Twelve pairs in 24 evenly spaced levels, with constant pairing

A grain has 24 twofold levels at ε₁, …, ε₂₄ = 0, 1, …, 23. With b_i† creating a pair in level i and n_i = b_i†b_i = 0 or 1, H = Σ 2ε_i n_i − Σ G_ij b_i†b_j, where G_ij = 0.5 for all i and j. Bound the lowest energy E of 24 electrons that are all paired (2,704,156 states).

Bounds are rounded outwards (lower ones down, upper ones up). Gaps come from the printed numbers.

The best single filling of twelve levels gives E ≤ 132 − 6 = 126. Second-order perturbation theory lowers that by 0.5²/2 + 0.5²/4 + 0.5²/4 + 0.5²/6 + … (144 terms) ≈ 2.018, to 123.982, which the bounds below show to be over E. ⟨H⟩ is linear in the positive matrix P_ij = ⟨b_i†b_j⟩ of trace 12, and a single pair's energies are ≥ −1.75, 1.19, 3.31, 5.37, …, so E ≥ 12·(−1.75) = −21.00. Yang's cap of 12·13/24 = 13/2 on P's eigenvalues gives E ≥ (13/2)·(−1.75) + (11/2)·1.19 ≥ −4.83.

Projected BCS gives E ≤ 119.170, a gain of 6.83 on the single filling, and gaps are shares of that. Minimizing ⟨H⟩ under more and more conditions that every state obeys (⪰ 0 marks a Gram matrix) gives lower bounds:
(1) P ⪰ 0, ⟨n_i⟩ ≤ 1 and Σ⟨n_i⟩ = 12 (300 moments, 0.1 s): E ≥ 32.813, gap 1264%. This optimum has |P(1,2)| = 1.00, above √((1 − ⟨n₁⟩)(1 − ⟨n₂⟩)) = √((1 − 1.00)(1 − 1.00)), which (2) forbids.
(2) Holes, ⟨b_i b_j†⟩ ⪰ 0 (300 moments, 0.1 s): E ≥ 109.694, gap 139%.
(3) Positive density matrices for all 276 sets of two levels (576 moments, 0.8 s): E ≥ 109.694, no gain to these digits.
(4) ⟨n_i n_j⟩ ⪰ 0 and Σ_j ⟨n_i n_j⟩ = 12⟨n_i⟩ (576 moments, 0.6 s): E ≥ 118.435, gap 11%.
(5) The 48 matrices ⟨m b_i†b_j + (1 − m) b_j b_i†⟩ ⪰ 0, with m = n_k or 1 − n_k and i, j ≠ k (576 moments, 1 s): E ≥ 118.435, no gain to these digits.
At (5), dropping (2) gives 118.325, (3) gives 110.283 and (4) gives 115.115.

Some of the moments at some of these optima (uncertified), beside the trial states':
optimum | (1) | (2) | (4) | projected BCS
⟨n₁⟩ | 1.00 | 0.93 | 0.98 | 0.98
⟨n₉⟩ | 1.00 | 0.50 | 0.88 | 0.88
⟨n₁₀⟩ | 0.78 | 0.50 | 0.83 | 0.82
⟨n₁₁⟩ | 0.51 | 0.50 | 0.75 | 0.74
⟨n₁₂⟩ | 0.36 | 0.50 | 0.61 | 0.60
⟨n₁₃⟩ | 0.27 | 0.50 | 0.39 | 0.40
⟨n₁₄⟩ | 0.21 | 0.50 | 0.25 | 0.26
⟨n₁₅⟩ | 0.17 | 0.50 | 0.17 | 0.18
⟨n₁₆⟩ | 0.13 | 0.50 | 0.12 | 0.12
⟨n₂₄⟩ | 0.04 | 0.07 | 0.02 | 0.02
P(12,1) | 0.60 | 0.18 | 0.07 | 0.08
P(12,11) | 0.43 | 0.50 | 0.23 | 0.24
P(12,13) | 0.31 | 0.50 | 0.37 | 0.28
P(12,14) | 0.27 | 0.50 | 0.28 | 0.25
P(12,24) | 0.12 | 0.18 | 0.07 | 0.08
P's top eigenvalue | 12.00 | 6.79 | 2.75 | 2.72

So E is 118.435 to 119.170, with the lower bound from step (4), whose own certificate isn't printed. Other sectors are bounded by separate runs of step (5) and of the trial states. With levels 12 and 13 blocked by single electrons (energy 11 + 12) and eleven pairs in the rest, the total is 124.233 to 124.658. Breaking that pair changes the energy by 5.063 to 6.223, against 1 without interaction. With levels 11 and 13 blocked by single electrons (energy 10 + 12) and eleven pairs in the rest, the total is 124.864 to 125.368. Breaking that pair changes the energy by 5.694 to 6.933, against 2 without interaction.